Thermal correlation of the spin-½ Kitaev–Heisenberg model on the martini lattice at T = 25

The infinite martini lattice has sites A, B, C and D in each cell (x,y). With a bare letter meaning cell 0, the bonds of type 1 are the translates of A–B and C–D; those of type 2 are the translates of A–C and B–D(−1,0); those of type 3 are the translates of A–D(0,−1) and B–C. Each site has Pauli matrices X, Y, Z, and H is the sum of −5 XᵢXⱼ − YᵢYⱼ − ZᵢZⱼ over bonds of type 1, −XᵢXⱼ − 5 YᵢYⱼ − ZᵢZⱼ over bonds of type 2 and −XᵢXⱼ − YᵢYⱼ − 5 ZᵢZⱼ over bonds of type 3. Bound ⟨X₁X₂⟩, where spin 1 is on A and spin 2 is on B, in any equilibrium state at temperature T = 25 that has all of H's symmetries.

Bounds are rounded outwards (lower ones down, upper ones up), unless marked "about". Gaps come from the printed numbers.

In equilibrium no local operator a can lower the free energy, which gives the energy–entropy balance ⟨a†[H,a]⟩/T ≥ ⟨a†a⟩ ln(⟨a†a⟩/⟨aa†⟩). The right side is convex, and so at least its tangent (1 + t)⟨a†a⟩ − c⟨aa†⟩ whenever c ≥ eᵗ.

Number the nearby sites 3 = C, 4 = D(0,−1), 5 = D(−1,0). Then [H, X₁] = 2iZ₁Y₂ − 2iY₁Z₂ + 10iZ₁Y₃ − 2iY₁Z₃ + 2iZ₁Y₄ − 10iY₁Z₄ and [H, Z₁] = 10iY₁X₂ − 2iX₁Y₂ + 2iY₁X₃ − 10iX₁Y₃ + 2iY₁X₄ − 2iX₁Y₄, and so on. Symmetry, with complex conjugation, reduces the averages needed below to m₁ = ⟨X₁X₂⟩, m₂ = ⟨Z₁Z₂⟩, m₃ = ⟨Z₁Z₄⟩, m₄ = ⟨X₁X₄⟩, m₅ = ⟨Z₂Z₄⟩, m₆ = ⟨Y₂Y₄⟩ and m₇ = ⟨X₂X₄⟩. Each inequality is scaled to whole numbers.

For a lower bound:
a = −iY₂ + X₁Z₂ + iY₁ − Z₁X₂ has ⟨a†a⟩ = 4 − 4m₁ − 8m₂, ⟨aa†⟩ = 4 + 4m₁ and ⟨a†[H,a]⟩ = −48 + 80m₁ + 64m₂ + 40m₃ + 16m₄ − 40m₅ − 8m₆ − 8m₇, and with t = 0, c = 1 gives −6 + 35m₁ + 33m₂ + 5m₃ + 2m₄ − 5m₅ − m₆ − m₇ ≥ 0.
a = −iY₂ + X₁Z₂ − iY₁ + Z₁X₂ has ⟨a†a⟩ = 4 − 4m₁ + 8m₂, ⟨aa†⟩ = 4 + 4m₁ and ⟨a†[H,a]⟩ = −32 + 80m₁ − 16m₂ + 40m₃ + 16m₄ + 40m₅ + 8m₆ − 8m₇, and with t = 1/4, c = 9/7 gives −199 + 2335m₁ − 1862m₂ + 280m₃ + 112m₄ + 280m₅ + 56m₆ − 56m₇ ≥ 0.
The positive operator (1 − X₁X₄)(1 − Y₁Y₄) gives 1 − m₃ − 2m₄ ≥ 0.
Added with weights 56, 1, 111, these make −424 + 4295m₁ − 14m₂ + 449m₃ + 2m₄ − 112m₇ ≥ 0. As no m exceeds 1 in size, m₁ ≥ −153/4295, about −0.036.

For an upper bound:
a = −iY₂ − X₁Z₂ − iY₁ − Z₁X₂ has ⟨a†a⟩ = 4 + 4m₁, ⟨aa†⟩ = 4 − 4m₁ + 8m₂ and ⟨a†[H,a]⟩ = 32 + 72m₁ + 24m₂ + 40m₃ + 16m₄ + 8m₇, and with t = 1, c = 11/4 gives 107 − 403m₁ + 574m₂ + 40m₃ + 16m₄ + 8m₇ ≥ 0.
a = −iY₂ − X₁Z₂ + iY₁ + Z₁X₂ has ⟨a†a⟩ = 4 + 4m₁, ⟨aa†⟩ = 4 − 4m₁ − 8m₂ and ⟨a†[H,a]⟩ = 48 + 88m₁ + 24m₂ + 40m₃ + 16m₄ + 8m₇, and with t = 1, c = 11/4 gives 123 − 387m₁ − 526m₂ + 40m₃ + 16m₄ + 8m₇ ≥ 0.
The positive operator (1 − X₁X₄)(1 − Y₁Y₄) gives 1 − m₃ − 2m₄ ≥ 0.
Added with weights 10, 11, 161, these make 2584 − 8287m₁ − 46m₂ + 679m₃ + 14m₄ + 168m₇ ≥ 0. As no m exceeds 1 in size, m₁ ≤ 3491/8287, about 0.421.

Imposing this for every a on k connected sites, at 12 equally spaced t up to ±0.6875, with stationarity and positive density matrices on k + 1 sites, is a semidefinite program. Gaps are relative to a 14-site cluster's uncertified 0.19.
k | shapes of k sites | unknown averages | m₁ ≥ | m₁ ≤ | gap | time
1 | 2 | 4 | −0.254 | 1.000 | 660% | 0.1 s
2 | 2 | 9 | 0.111 | 0.295 | 97% | 0.3 s
3 | 3 | 87 | 0.141 | 0.231 | 47% | 2 s

At k = 3, the range is [−0.578, 0.578] without the balance inequalities, [0.132, 0.460] with only the negative t, [0.120, 0.231] with only the positive t, and [0.139, 0.236] with four t up to ±0.5625. Leaving out stationarity changes neither end by as much as 0.001. At other temperatures, with the t spaced to suit, it is [0.046, 0.053] at T = 100, [0.085, 0.111] at T = 50, [0.189, 0.432] at T = 25/2 and [0.222, 0.564] at T = 25/4.